The Neumann gap of a polyomino of 26 squares

· · · A B C · ·
D E F G H · · ·
· · I J K · · ·
L M N O P Q R S
T · U V · W X Y
Z · · · · · · ·

With ∂ψ/∂n = 0 on the boundary of these 26 unit squares, the continuum −∇² has λ₁ = 0. Bound λ₂. Refine the bounds with high-order elements.

Bounds are rounded outwards (lower ones down, upper ones up). Widths come from the printed bounds.

Let m be the mean of ψ on a square. Over adjacent pairs, Σ(m − m′)² ≤ ∫|∇ψ|², and the variance within the squares is at most ∫|∇ψ|²/π². Adding the variances between and within them gives 1/λ₂ ≤ 1/a + 1/π², where a is the gap of the squares' graph Laplacian.

Dropping BH, FI, HK, NO, OP, UV, WX and XY leaves a tree. Join every pair of squares by its path. By Cauchy–Schwarz, 26/a is at most the largest total length of the paths through one link.

link | smaller side | sizes | each side's summed distances to it | total length
JK | KPQRSWXY | 8, 18 | 22, 48 | 8×18 + 18×22 + 8×48 = 924
KP | PQRSWXY | 7, 19 | 15, 66 | 7×19 + 19×15 + 7×66 = 880
GJ | ABCDEFGH | 8, 18 | 13, 57 | 8×18 + 18×13 + 8×57 = 834
IJ | ILMNTUZ | 7, 19 | 17, 54 | 7×19 + 19×17 + 7×54 = 834
PQ | QRSWXY | 6, 20 | 9, 85 | 6×20 + 20×9 + 6×85 = 810
IN | LMNTUZ | 6, 20 | 11, 73 | 6×20 + 20×11 + 6×73 = 778
QR | RSXY | 4, 22 | 4, 106 | 4×22 + 22×4 + 4×106 = 600
MN | LMTZ | 4, 22 | 6, 94 | 4×22 + 22×6 + 4×94 = 596
LM | LTZ | 3, 23 | 3, 116 | 3×23 + 23×3 + 3×116 = 486
AG | ABC | 3, 23 | 3, 82 | 3×23 + 23×3 + 3×82 = 384
FG | DEF | 3, 23 | 3, 82 | 3×23 + 23×3 + 3×82 = 384
LT | TZ | 2, 24 | 1, 139 | 2×24 + 24×1 + 2×139 = 350
RS | SY | 2, 24 | 1, 129 | 2×24 + 24×1 + 2×129 = 330
AB | BC | 2, 24 | 1, 105 | 2×24 + 24×1 + 2×105 = 282
EF | DE | 2, 24 | 1, 105 | 2×24 + 24×1 + 2×105 = 282
JO | OV | 2, 24 | 1, 75 | 2×24 + 24×1 + 2×75 = 222
TZ | Z | 1, 25 | 0, 163 | 25 + 163 = 188
SY | Y | 1, 25 | 0, 153 | 25 + 153 = 178
RX | X | 1, 25 | 0, 131 | 25 + 131 = 156
BC | C | 1, 25 | 0, 129 | 25 + 129 = 154
DE | D | 1, 25 | 0, 129 | 25 + 129 = 154
QW | W | 1, 25 | 0, 113 | 25 + 113 = 138
NU | U | 1, 25 | 0, 103 | 25 + 103 = 128
OV | V | 1, 25 | 0, 99 | 25 + 99 = 124
GH | H | 1, 25 | 0, 87 | 25 + 87 = 112

So a ≥ 13/462 and λ₂ ≥ 0.0280. The full Laplacian has the diagonal (2, 3, 1, 1, 2, 3, 4, 3, 3, 4, 3, 2, 2, 4, 4, 3, 3, 3, 2, 2, 2, 2, 2, 3, 2, 1). With 0.0858 taken off it, the pivots are 1.91, 2.39, 0.496, 0.914, 0.820, 1.70, 2.59, 1.38, 2.12, 2.45, 1.20, 1.91, 1.39, 2.34, 2.18, 0.526, 1.01, 1.93, 1.40, 0.528, −8.82, 6.67, 1.52, 1.53, 0.111, 7.0×10⁻⁵. Only U's is negative, so a > 0.0858 and λ₂ ≥ 0.0850. From above, try a bilinear ψ with these corner values:

  ·   ·   ·  −3  −3  −2  −2   ·   ·
 −6  −6  −5  −3  −2  −2  −2   ·   ·
 −6  −6  −5  −3  −1   0   ·   ·   ·
−16 −13  −7  −3   1   6  16  20  21
−17 −15  −7  −4   0  11  16  20  21
−19 −19  −5  −4  −3  16  17  20  21
−20 −20   ·   ·   ·   ·   ·   ·   ·

Summed from A to Z, ∫|∇ψ|² = (4 + 4 + 0 + 0 + 6 + 24 + 16 + 16 + 64 + 64 + 166 + 52 + 304 + 76 + 102 + 444 + 400 + 96 + 6 + 64 + 34 + 60 + 124 + 76 + 6 + 6)/6 = 369, ∫ψ² = (274 + 184 + 144 + 1296 + 1092 + 588 + 190 + 64 + 760 + 112 + 160 + 8398 + 4120 + 1030 + 132 + 942 + 5596 + 11712 + 15132 + 11056 + 916 + 300 + 8158 + 12028 + 15132 + 13692)/36 = 9434/3 and ∫ψ = 5/4. Without its mean, ψ gives λ₂ ≤ 0.118. On triangles of diameter h, Crouzeix–Raviart elements with Liu's correction, and conforming linear ones, give these lower and upper bounds:

h | edges | lower | upper | width/upper | time
1 | 175 | 0.093 | 0.119 | 22% | 20 ms
1/2 | 662 | 0.100 | 0.111 | 9.9% | 30 ms
1/4 | 2572 | 0.1030 | 0.1072 | 3.9% | 70 ms
1/8 | 10136 | 0.1042 | 0.1059 | 1.6% | 0.5 s (also bounding λ₃ to λ₆)

The finest mesh also proves λ₃ ≥ ρ = 0.152. For a normalized trial state u of energy Λ < ρ and a field σ with div σ = −Λu and σ·n = 0 on the walls, let η² = ∫|σ − ∇u|². Lehmann–Goerisch gives 1/λ₂ ≤ 1/Λ + ρη²/(Λ²(ρ − Λ)).

degree | triangles | η² | lower | upper Λ | width/upper | time
2 | 104 | 0.0033 | 0.097 | 0.108 | 10% | 30 ms
3 | 320, graded | 4.1×10⁻⁵ | 0.10496 | 0.10510 | 0.13% | 60 ms
4 | 536, graded | 1.2×10⁻⁶ | 0.1050608 | 0.1050647 | 0.0037% | 0.1 s